Ca¹⁸⁺, lowest ¹Pᵉ state: a moment bootstrap for the energy, and which identities to add

Electrons 1 and 2 move around a fixed nucleus of charge 20. Their distances from it are a and b, and from each other u, and ∇ acts on the coordinates of both. E is the lowest level with orbital angular momentum 1 and even parity whose spatial wave function is symmetric in 1 and 2. In units of 1/20 bohr and 400 hartree
  H = −∇²/2 + V, with V = −1/a − 1/b + 1/(20u).
A large variational calculation gives E ≈ −0.176548 (computed), and the continuum for this symmetry starts at −0.125 (the symmetry rules out s orbitals). The task is to prove a lower bound without a basis set.

Use Hylleraas's coordinates s = a + b, t = a − b and u. Let p = ab, and let c = (a² + b² − u²)/(2ab) be the cosine of the angle at the nucleus. So V = 1/(20u) − s/p, and the configurations are |t| ≤ u ≤ s. The Cartesian coordinates x₁, y₁, x₂, y₂ are measured from the nucleus. The lowest state with angular momentum 0 about the z axis is unique and has no nodes beyond those that its symmetry forces, so it is χ times a function of s, t and u that is even in t, where χ = (x₁y₂ − y₁x₂)st. As ∇²χ = 0, ∇²(χf) = χΔf, where Δf = ∇²f + 2∇χ·∇f/χ. Then
  |∇s|² = 2, |∇t|² = 2, |∇u|² = 2, ∇s·∇t = 0, ∇s·∇u = s(1 − c)/u, ∇t·∇u = t(1 + c)/u, Δs = 4/s + 4s/p, Δt = 4/t − 4t/p, Δu = 12/u.

Let ψ be the lowest state, ⟨X⟩ the mean of X with weight |ψ|², and g = ∇ ln(ψ/χ). For any function f, ⟨f(H − E)⟩ = 0, which after integrating by parts reads
  ⟨f|g|²/2 + f(V − E) − Δf/4⟩ = 0.
For any vector field Y, integrating by parts gives
  ⟨Y·g + div Y/2⟩ = 0,
where div includes the weight |χ|², so that div(h∇v) = ∇h·∇v + hΔv. Here Y and ∇f must stay bounded near the charges, have no jumps, and grow at most like a power, so that no boundary term is left. The bootstrap keeps a few of these identities, forgets that they come from a wave function, and allows any probability distribution of the configuration and of g that satisfies them. The bound is the lowest energy of any allowed distribution. An identity that this distribution already satisfies can't improve it alone. One that it violates may not either, if other distributions tie with it. To prove a bound, add the identities with multipliers, so that f and Y become sums, and κ multiplies the virial theorem, ⟨|g|²/2 − V′/2⟩ = 0, where V′ is the derivative of V with respect to a dilation, which multiplies each term by its degree in length. Completing the square in g gives
  ⟨f(V − E) − κV′/2 − Δf/4 + div Y/2 − |Y|²/(2(f + κ))⟩ ≤ 0, provided that f ≥ 0 and f + κ ≥ 0.
So if the function in these brackets is nowhere negative with E₀ in place of E, then (E − E₀)⟨f⟩ ≥ 0, and E ≥ E₀. “Proved” means that this was verified rigorously for all configurations by Bernstein subdivision. Proved bounds are rounded down, and the gaps and their percentages come from the bounds and E as printed. Limits are for ε → 0⁺, and a vanishing probability can still add to a mean that is large there. The distributions are rounded, so they meet even the kept identities only to within about 3% of their terms.

Each round scans a list of 20 simple identities for single additions, taking each f with its matching Y. It also looks for groups, by adding all the identities up to some degree and, if they gain, dropping the least useful in turn. It sets aside additions that gain too little, are numerically doubtful, or would bring more than 8 new identities or 20 in all. Of the rest it keeps the one with the largest estimate of ln(old gap/new gap)/(n + 1), even if another has a better bound. Here n is the number of identities added, and the gap is to the computed E. Any other additions shown are picked afterwards, and only if their bounds are worse and don't nearly tie. The tests on the distributions also come afterwards, and play no part in the choice.

Start with (1) and (2):
  (1) f = 1: ⟨|g|²⟩/2 + ⟨1/u⟩/20 − ⟨s/p⟩ − E = 0.
  (2) Y = ∇s: ⟨∇s·g⟩ + 2⟨1/s⟩ + 2⟨s/p⟩ = 0.
With f = 1 and Y = 0.5∇s, E ≥ −0.25 is proved, which leaves a gap of 0.073 to the computed E.
The allowed distribution with the lowest energy is about this one (computed), which no wave function has:
  probability 1 at s = 1/ε, t = 0, u = 1/ε (both far away, in line on opposite sides of the nucleus), with g = −0.5∇s
  probability 0.25ε at s = 10 + ε, t = 10, u = 10 (electron 2 at the nucleus, in line on the same side of the nucleus), with g = −0.5∇s

Round 1. Some of the candidate identities, tested on this distribution with E = −0.25:
  (3) f = su: ⟨su|g|²⟩/2 + ⟨s(c − 7)/u⟩/2 − ⟨u/s⟩ + ⟨s⟩/20 − ⟨su/p⟩ − ⟨s²u/p⟩ − E⟨su⟩ = 0.
    Here the left side tends to +∞.
  (4) Y = su∇s: ⟨su∇s·g⟩ + ⟨s²(1 − c)/u⟩/2 + 3⟨u⟩ + 2⟨s²u/p⟩ = 0.
    Here the left side tends to −∞.
  (5) Y = st∇t: ⟨st∇t·g⟩ + 3⟨s⟩ − 2⟨st²/p⟩ = 0.
    Here the left side tends to +∞.
  (6) f = s²: ⟨s²|g|²⟩/2 − 3 + ⟨s²/u⟩/20 − 2⟨s²/p⟩ − ⟨s³/p⟩ − E⟨s²⟩ = 0.
    Here the left side tends to +∞.
  (7) Y = s²∇s: ⟨s²∇s·g⟩ + 4⟨s⟩ + 2⟨s³/p⟩ = 0.
    Here the left side tends to −∞.
  (8) The virial theorem, from ⟨[H, G]⟩ = 0 for the generator G of dilations: ⟨|g|²⟩/2 + ⟨1/u⟩/40 − ⟨s/p⟩/2 = 0.
    Here the left side is 0.250 + 0 − 0.250 ≈ 0.000.
Adding identities to those kept so far would give (computed):
  (3) and (4): no gain (meaning under about 1% of what is left to gain)
  (5), (6) and (7): E ≥ −0.182
  (8): no gain
Keep (5), (6) and (7). Leaving one of them out would give, for example (computed):
  (5) and (6) alone: no gain
With f = 1 + 0.0035s² and Y = (0.52 + 0.0014s²)∇s − 0.000525st∇t, E ≥ −0.1827 is proved, which leaves a gap of 0.0062.
The allowed distribution with the lowest energy is about this one (computed), which no wave function has:
  probability 1 at s = 16.5, t = 9.6, u = 16.5 (in line on opposite sides of the nucleus), with g = −0.461∇s + 0.043∇t
  probability 27ε⁴ at s = 1/ε² + 1/ε, t = 1/ε², u = 1/ε² (both far away, in line on the same side of the nucleus), with g = −0.4∇s + 0.15∇t
  probability 0.015ε at s = 9 + ε, t = 9, u = 9 (electron 2 at the nucleus, in line on the same side of the nucleus), with g = −0.493∇s + 0.033∇t

Round 2. Some of the candidate identities, tested on this distribution with E = −0.1827:
  (9) f = u: ⟨u|g|²⟩/2 − 3⟨1/u⟩ + 1/20 − ⟨su/p⟩ − E⟨u⟩ = 0.
    Here the left side is 3.54 − 0.18 + 0.05 − 6.32 + 3.01 ≈ 0.10.
  (10) Y = u∇s: ⟨u∇s·g⟩ + ⟨s(1 − c)/u⟩/2 + 2⟨u/s⟩ + 2⟨su/p⟩ = 0.
    Here the left side is −15.2 + 1.0 + 2.0 + 12.6 ≈ 0.4.
  (8) as above.
    Here the left side is 0.214 + 0.002 − 0.198 ≈ 0.018.
Adding identities to those kept so far would give (computed):
  (9) and (10): E ≥ −0.1816
  (8): E ≥ −0.1815
Keep (8). With f = 1 + 0.005s², Y = (0.63 + 0.002s²)∇s − 0.00073st∇t and κ = 0.4, E ≥ −0.1816 is proved, which leaves a gap of 0.0051.
The allowed distribution with the lowest energy is about this one (computed), which no wave function has:
  probability 1 at s = 17.3, t = 10.5, u = 17.3 (in line on opposite sides of the nucleus), with g = −0.424∇s + 0.046∇t
  probability 43ε⁴ at s = 1/ε² + 1/ε, t = 1/ε², u = 1/ε² (both far away, in line on the same side of the nucleus), with g = −0.4∇s + 0.146∇t

Round 3. Some of the candidate identities, tested on this distribution with E = −0.1816:
  (11) Y = t²∇s: ⟨t²∇s·g⟩ + 2⟨t²/s⟩ + 2⟨st²/p⟩ = 0.
    Here the left side is −128 + 13 + 81 ≈ −34.
  (12) Y = s∇u: ⟨s∇u·g⟩ + ⟨s(13 − c)/u⟩/2 = 0.
    Here the left side is −14.7 + 7.0 ≈ −7.7.
  (13) Y = ∇u: ⟨∇u·g⟩ + 6⟨1/u⟩ = 0.
    Here the left side is −0.848 + 0.347 ≈ −0.501.
Adding identities to those kept so far would give (computed):
  (11): E ≥ −0.1806
  (12): E ≥ −0.1808
  (13): E ≥ −0.1808
Keep (11). With f = 1 + 0.00812s², Y = (0.744 + 0.0034s² − 0.0001t²)∇s − 0.001st∇t and κ = 0.7, E ≥ −0.1807 is proved, which leaves a gap of 0.0042.
The allowed distribution with the lowest energy is about this one (computed), which no wave function has:
  probability 0.62 at s = 16.7, t = 3.7, u = 16.7 (in line on opposite sides of the nucleus), with g = −0.426∇s + 0.016∇t
  probability 0.38 at s = 16.9, t = 10.6, u = 16.9 (in line on opposite sides of the nucleus), with g = −0.424∇s + 0.045∇t
  probability 37ε⁴ at s = 1/ε² + 1/ε, t = 1/ε², u = 1/ε² (both far away, in line on the same side of the nucleus), with g = −0.406∇s + 0.123∇t
  probability 0.029ε at s = 16 + ε, t = 16, u = 16 (electron 2 at the nucleus, in line on the same side of the nucleus), with g = −0.42∇s + 0.068∇t

Round 4. Some of the candidate identities, tested on this distribution with E = −0.1807:
  (13) as above.
    Here the left side is −0.850 + 0.358 ≈ −0.492.
  (12) as above.
    Here the left side is −14.3 + 7.0 ≈ −7.3.
Adding identities to those kept so far would give (computed):
  (13): E ≥ −0.1799
  (12): E ≥ −0.1800
Keep (13). With f = 1 + 0.0104s², Y = (0.778 + 0.0044s² − 0.0002t²)∇s − 0.00135st∇t − 0.01∇u and κ = 0.8, E ≥ −0.1801 is proved, which leaves a gap of 0.0036.
One more round was tried, but did not end in a better proved bound.

With 8 identities, the gap is 4.8% of the first one, and 6.9% of the binding energy.